Entropy of multiple bonds with restricted valence on the square lattice

Each edge of the infinite square lattice has a bond order from 0 to 2, and the four orders at a vertex must sum to 0 or 4. All such assignments have weight 1. Bound κ = lim Z^(1/N), where Z sums these weights on a rectangle of N vertices, with the outgoing edges free. The entropy per vertex is ln κ.

Bounds are rounded outwards (lower ones down, upper ones up). Gaps and percentages come from the printed numbers.

Let λₙ and μₙ be the growth factors of Z per row on an open strip and on a cylinder, with rows of n vertices. Building Z column by column instead uses a matrix S that is symmetric, because the weights are mirror symmetric. Rayleigh's principle for S, with half of a strip as trial vector, gives κ^(n−m) ≥ λₙ/λₘ for even m < n, and tr Sⁿ gives κⁿ ≤ μₙ for even n (Calkin–Wilf).

Each growth factor is the top eigenvalue of a transfer matrix T, in which a row stands for the n edges that lead to the next. Rows equivalent under spatial symmetry form one class, as do those joined by a slash, which continue alike. Entry (i, j) sums the weights of all rows of class j that can follow one of class i. Rows that are forbidden, or that nothing can follow, are left out.

With no vertices a row is one free edge, so λ₀ = 3.
Strip of 1, on 0, 1, 2: T = [2 2 3; 2 3 2; 3 2 1] has the characteristic factor x³ − 6x² − 6x + 9, so λ₁ ≈ 6.6954.
Strip of 2, on 00, 01, 02, 11, 12, 22: T = [2 2 4 2 4 3; 1 4 3 2 4 2; 2 3 4 1 2 1; 2 4 2 3 4 2; 2 4 2 2 3 1; 3 4 2 2 2 1] maps (22, 21, 17, 23, 19, 19) to (333, 317, 255, 345, 284, 287), so 284/19 ≤ λ₂ ≤ 333/22. Numerically, λ₂ ≈ 15.042.
Cylinder of 2, joined both ways round, on 00, 01, 02, 11, 12, 22: T = [2 0 0 2 0 3; 0 2 0 0 3 0; 0 0 4 0 0 0; 2 0 0 3 0 2; 0 3 0 0 2 0; 3 0 0 2 0 1] has the characteristic factor x³ − 6x² − 6x + 9, so μ₂ ≈ 6.6954.
Strip of 3, on 000, 001, 002, 010, 011, 012, 020, 021, 022, 101, 102, 111, 112, 121, 122, 202, 212, 222: T = [2 2 4 0 2 2 2 2 4 1 2 2 4 1 4 2 2 3; 1 3 2 1 3 3 1 3 3 1 2 2 3 2 5 1 1 2; 2 2 3 1 3 2 2 3 4 0 1 1 1 2 3 1 0 1; 0 2 2 2 2 4 0 2 2 2 4 1 4 0 2 2 3 2; 1 3 3 1 3 3 1 1 2 2 3 2 5 1 3 1 2 2; 1 3 2 2 3 4 1 2 2 1 1 2 3 1 3 0 1 1; 2 2 4 0 2 2 1 0 2 1 4 0 2 0 0 3 2 1; 1 3 3 1 1 2 0 1 1 2 5 1 3 0 1 2 2 1; 2 3 4 1 2 2 1 1 2 2 3 1 3 0 1 1 1 1; 1 2 0 2 4 2 1 4 4 2 2 2 2 3 4 1 0 1; 1 2 1 2 3 1 2 5 3 1 2 1 0 2 2 1 0 0; 2 4 2 1 4 4 0 2 2 2 2 3 4 2 4 0 1 2; 2 3 1 2 5 3 1 3 3 1 0 2 2 2 3 0 0 1; 1 4 4 0 2 2 0 0 0 3 4 2 4 1 2 1 2 1; 2 5 3 1 3 3 0 1 1 2 2 2 3 1 2 0 1 1; 2 2 2 2 2 0 3 4 2 1 2 0 0 1 0 1 0 0; 2 2 0 3 4 2 2 4 2 0 0 1 0 2 2 0 0 0; 3 4 2 2 4 2 1 2 2 1 0 2 2 1 2 0 0 1] maps (45, 44, 36, 39, 44, 38, 30, 33, 35, 42, 32, 48, 40, 38, 39, 26, 30, 37) to (1531, 1491, 1208, 1328, 1494, 1289, 1011, 1112, 1182, 1422, 1081, 1629, 1352, 1278, 1318, 878, 1011, 1250), so 1208/36 ≤ λ₃ ≤ 1328/39. Numerically, λ₃ ≈ 33.828.
Cylinder of 3, on 000, 001, 002, 011, 012/122, 022, 111, 112, 222: T = [2 0 0 3 0 6 0 3 1; 0 2 0 0 9 0 1 0 0; 0 0 5 1 0 1 0 2 1; 1 0 1 4 0 3 0 3 1; 0 3 0 0 6 0 1 0 0; 2 0 1 3 0 3 0 1 0; 0 3 0 0 9 0 1 0 0; 1 0 2 3 0 1 0 3 1; 1 0 3 3 0 0 0 3 1] has the characteristic factor x⁶ − 18x⁵ + 77x⁴ − 2x³ − 317x² + 226x − 3, so μ₃ ≈ 11.532.

Each eigenvalue lies between a Rayleigh quotient and the largest ratio (Tv)ᵢ/vᵢ of a positive vector (Collatz–Wielandt), and what follows uses those enclosures unrounded, or the exact values. The table skips some odd n, takes the best m, and gives the least gap so far in ln κ over the entropy, Δ ≈ 0.812 per vertex.
n | m | κ ≥ | κ ≤ | gap/Δ | time
1 | 0 | 2.2317 | – | – | <0.01 s
2 | 0 | 2.2392 | 2.5876 | 18% | <0.01 s
3 | 2 | 2.2488 | – | 17% | <0.01 s
4 | 2 | 2.2494 | 2.3074 | 3.1% | <0.01 s
5 | 4 | 2.2504 | – | 3.1% | <0.01 s
6 | 4 | 2.2505 | 2.2684 | 0.98% | 0.01 s
8 | 6 | 2.2507 | 2.2578 | 0.39% | 0.08 s
10 | 8 | 2.2507 | 2.2539 | 0.17% | 0.8 s
12 | 10 | 2.2507 | 2.2523 | 0.088% | 15 s

Altogether 0.81124 ≤ ln κ ≤ 0.81196. Averaging each vertex weight independently, like Pauling, gives κ ≈ 9 × 20/81 = 2.2222, whose logarithm lies 1.6% of Δ below the lower bound.